A ring of 19 squares around 1/4 of a flux quantum

· A B C · ·
D E F G H ·
I ○ ○ J K ·
L ○ ○ ○ M ·
N O P Q R S

A flux f = 1/4 threads the hole ○, and the lettered unit squares are field-free, with Neumann walls. Bound the lowest eigenvalue λ₁ of the continuum magnetic Laplacian.

Bounds, including those on the difference between two levels, are rounded outwards (lower ones down, upper ones up). Gaps and that difference come from the printed bounds.

For an upper bound, let ψ have constant modulus, and let its phase change only across the strips from the hole to the outside: I, L, M, O, P and Q of length 1; AE, BF and JK of length 2; CGJ of length 3. They cross at right angles in J, and add like resistors, to Σ1/length = 47/6, so λ₁ ≤ (π/2)²/(19×47/6) ≤ 0.0166.

From below, split ψ into its means on the squares and a remainder, which costs at least π². That gives 1/λ₁ ≤ 1/a + 1/π², where a is the lowest level of the squares' graph Laplacian, with the phase π/2 on NO. Less 0.0103, that matrix has these Gaussian pivots:

square | neighbours | diagonal | pivot
A | B E | 1.9897 | 1.990
B | A C F | 2.9897 | 2.487
C | B G | 1.9897 | 1.588
D | E I | 1.9897 | 1.990
E | A D F | 2.9897 | 1.857
F | B E G | 2.9897 | 1.640
G | C F H J | 3.9897 | 2.258
H | G K | 1.9897 | 1.547
I | D L | 1.9897 | 1.226
J | G K | 1.9897 | 1.394
K | H J M | 2.9897 | 1.126
L | I N | 1.9897 | 1.121
M | K R | 1.9897 | 1.071
N | L O | 1.9897 | 1.072
O | N P | 1.9897 | 1.057
P | O Q | 1.9897 | 1.044
Q | P R | 1.9897 | 1.031
R | M Q S | 2.9897 | 1.011
S | R | 0.9897 | 0.00083

All 19 are positive, so a > 0.0103 and λ₁ ≥ 0.0102. On Crouzeix–Raviart triangles of diameter h:

h | edges | Liu's bound | linear Ritz | gap/Ritz | time
1 | 130 | 0.0112 | 0.0135 | 17% | 20 ms
1/2 | 488 | 0.01184 | 0.01272 | 6.9% | 30 ms
1/4 | 1888 | 0.01207 | 0.01243 | 2.9% | 70 ms
1/8 | 7424 | 0.01217 | 0.01232 | 1.2% | 0.3 s

Given Liu's bound on a higher level, Lehmann–Goerisch with quartic elements encloses two.

f | graph bound | given | λ₁ | λ₂ | strips' bound
1/16 | 0.000656 | λ₃ ≥ 0.237 | 0.0007796 to 0.0007797 | 0.1756 to 0.1758 | 3π²/28576 ≤ 0.00104
1/8 | 0.00261 | λ₃ ≥ 0.257 | 0.003108 to 0.003110 | 0.1574 to 0.1575 | 3π²/7144 ≤ 0.00415
1/4 | 0.0102 | λ₃ ≥ 0.305 | 0.01224 to 0.01225 | 0.1200 to 0.1201 | 3π²/1786 ≤ 0.0166
3/8 | 0.0222 | λ₃ ≥ 0.35 | 0.02630 to 0.02631 | 0.08810 to 0.08811 | 27π²/7144 ≤ 0.0374
7/16 | 0.0285 | λ₃ ≥ 0.366 | 0.03352 to 0.03353 | 0.07635 to 0.07636 | 147π²/28576 ≤ 0.0508
1/2 | 0.0316 | λ₃ ≥ 0.372 | 0.03708 to 0.03709 | 0.07128 to 0.07129 | 6π²/893 ≤ 0.0664

At f = 1/2 they avoid crossing by 0.0341 to 0.0343, and the lower quartic state has these probabilities, in percent and uncertified:

  · 7.8 8.4 8.7   ·   ·
5.3 6.9 8.1 8.5 8.4   ·
3.2   ○   ○ 8.1 7.6   ·
1.3   ○   ○   ○ 5.7   ·
0.3 0.1 0.6 2.2 4.1 4.7